Ground-state bootstrap of a Kerr oscillator and one linear mode

Bosonic modes a and b have, with no cut-off on the number of quanta,
  H = a†²a² + b†b + 0.25(a†²b + b†a²) − 0.25(a†b† + ab).
Bound its lowest eigenvalue E₀ on both sides.

Bounds, including derived ones, are rounded outwards (lower ones down, upper ones up). Widths, growth factors and percentages come from the printed numbers, and keep two significant digits.

H conserves a†a − b†b modulo 3. Means are taken in a ground state, averaged over all phase rotations that fix H and complex conjugation, so they are real. The equations of motion are
  [a, H] = 2a†a² + 0.5a†b − 0.25b†
  [b, H] = 0.25a² − 0.25a† + b
Stationarity, ⟨[O, H]⟩ = 0, gives
  O = ab: 2⟨a†a²b⟩ + 0.25⟨a³⟩ + 0.5⟨b†²a⟩ − 0.25⟨a†a⟩ + ⟨ab⟩ − 0.25⟨b†b⟩ − 0.25 = 0
  O = b†a²: 4⟨a†b†a³⟩ − 0.25⟨a†²a²⟩ + ⟨a†b†ab⟩ + 0.25⟨a³⟩ + ⟨b†a²⟩ − 0.5⟨b†²a⟩ + 0.5⟨b†b⟩ = 0
No operator lowers the ground energy, so ⟨O†[H, O]⟩ ≥ 0:
  O = a: −2⟨a†²a²⟩ − 0.5⟨b†a²⟩ + 0.25⟨ab⟩ ≥ 0
  O = a†: 2⟨a†²a²⟩ + 0.5⟨b†a²⟩ + 4⟨a†a⟩ − 0.25⟨ab⟩ ≥ 0
  O = b: −0.25⟨b†a²⟩ + 0.25⟨ab⟩ − ⟨b†b⟩ ≥ 0
  O = b†: 0.25⟨b†a²⟩ − 0.25⟨ab⟩ + ⟨b†b⟩ + 1 ≥ 0
  O = a†a: −⟨b†a²⟩ + 0.25⟨ab⟩ ≥ 0
  O = a†b: 2⟨a†²b†a²b⟩ − 0.25⟨a†b†a³⟩ + 0.5⟨b†²a²b⟩ + 0.25⟨a†a²b⟩ + 3⟨a†b†ab⟩ − 0.25⟨b†ab²⟩ − 0.25⟨b†a²⟩ + 0.5⟨ab⟩ − ⟨b†b⟩ ≥ 0

A product of two consecutive integers is nonnegative, so it may be subtracted:
  H − 0.034(a†a − 1)(a†a − 2) = 0.966a†²a² + 0.25(a†²b + b†a²) + 0.068a†a − 0.25(a†b† + ab) + b†b − 0.068
This equals −0.136 + v†Gv, where the positive pivots of G's Gaussian elimination show that it is a sum of squares:
  v = (a², b, a†), G = [0.966, 0.25, 0; 0.25, 1, −0.25; 0, −0.25, 0.068], pivots ≈ 0.97, 0.94, 0.0012
So E₀ ≥ −0.136. With squares only, the optimum has ⟨(a†a − 1)(a†a − 2)⟩ = −0.010, which no whole number of quanta allows. Imposing (a†a − 1)(a†a − 2) ≥ 0, chosen near the mean number of quanta that diagonalization gives, closes 0.48% of its distance from the best upper bound found below.

By themselves, squares O†O with O above weight 2 add nothing, since their leading terms can't cancel. They count in the rows that impose both ⟨O†O⟩ ≥ 0 and ⟨O†[H, O]⟩ ≥ 0, which do not use the products. The weights are 1 for a and 2 for b. The table has the least and greatest ⟨H⟩ that the constraints allow, for all O up to a weight, from exactly checked semidefinite duals. The width between them is relative to 0.0645, the best upper bound's gain over the best coherent state, whose energy is about −0.0022.

constraints | free moments | lower | upper | width | seconds
squares only | 6 | −0.13397 | none | — | 0.02
squares and such products | 6 | −0.13365 | none | — | 0.02
both, weight 2 | 7 | −0.13397 | −0.0427 | 1.4 | 0.04
both, weight 3 | 18 | −0.0721 | −0.0441 | 0.43 | 0.3
both, weight 4 | 27 | −0.0667181 | −0.0655 | 0.019 | 0.2
both, weight 5 | 45 | −0.0667169871 | −0.066672 | 7.0×10⁻⁴ | 0.7
both, weight 6 | 70 | −0.0667169820 | −0.0667169819 | 1.6×10⁻⁹ | 4

A trial state with 30 oscillator states a mode gives E₀ ≤ −0.0667169819. With constraints left out at weight 4, each bound's distance from the opposite end of the best interval, [−0.0667169820, −0.0667169819], grows by the factor in brackets:

restriction | lower | upper
O above weight 2 only annihilates | −0.1132 (×42000) | −0.0445 (×18)
O above weight 2 has at most one creation operator | −0.0679 (×1100) | −0.0616 (×4.2)
no O above weight 2 mixes modes | −0.1340 (×60000) | −0.0429 (×20)
⟨O†[H, O]⟩ ≥ 0 only to weight 3, stationarity kept | −0.06756 (×750) | −0.0508 (×13)
⟨O†O⟩ only to weight 3 | −0.06703 (×280) | −0.0493 (×14)

With ⟨H⟩ at most the trial state's energy, the constraints bound other means, beside uncertified values.

mean of | certified at weight 4 | an optimum with squares only
a†a | [0.07094, 0.07101] | 1.01
b†b | [0.06897, 0.06898] | 0.14
a†²a² | [0.006860, 0.006864] | 0.010
a†b† + ab | [0.53416, 0.53419] | 1.08
a†b†ab | [0.07133, 0.07135] | not fixed

The best coherent state, rounded to a = −0.2 and b = −0.1, gives E₀ ≤ −0.0004. On the Fock states |0, 0⟩, |1, 1⟩, |2, 2⟩, |3, 0⟩,
  H = [0, −0.25, 0, 0; −0.25, 1, −0.5, 0.25√6; 0, −0.5, 4, 0; 0, 0.25√6, 0, 6],
and the vector (1, 0.27, 0.03, −0.03) gives E₀ ≤ −0.06617. The ratio ⟨a†²a²⟩/⟨a†a⟩² is in [1.3604, 1.3640], so the quanta are bunched. The covariance of a†a and b†b is positive, in [0.06643, 0.06646].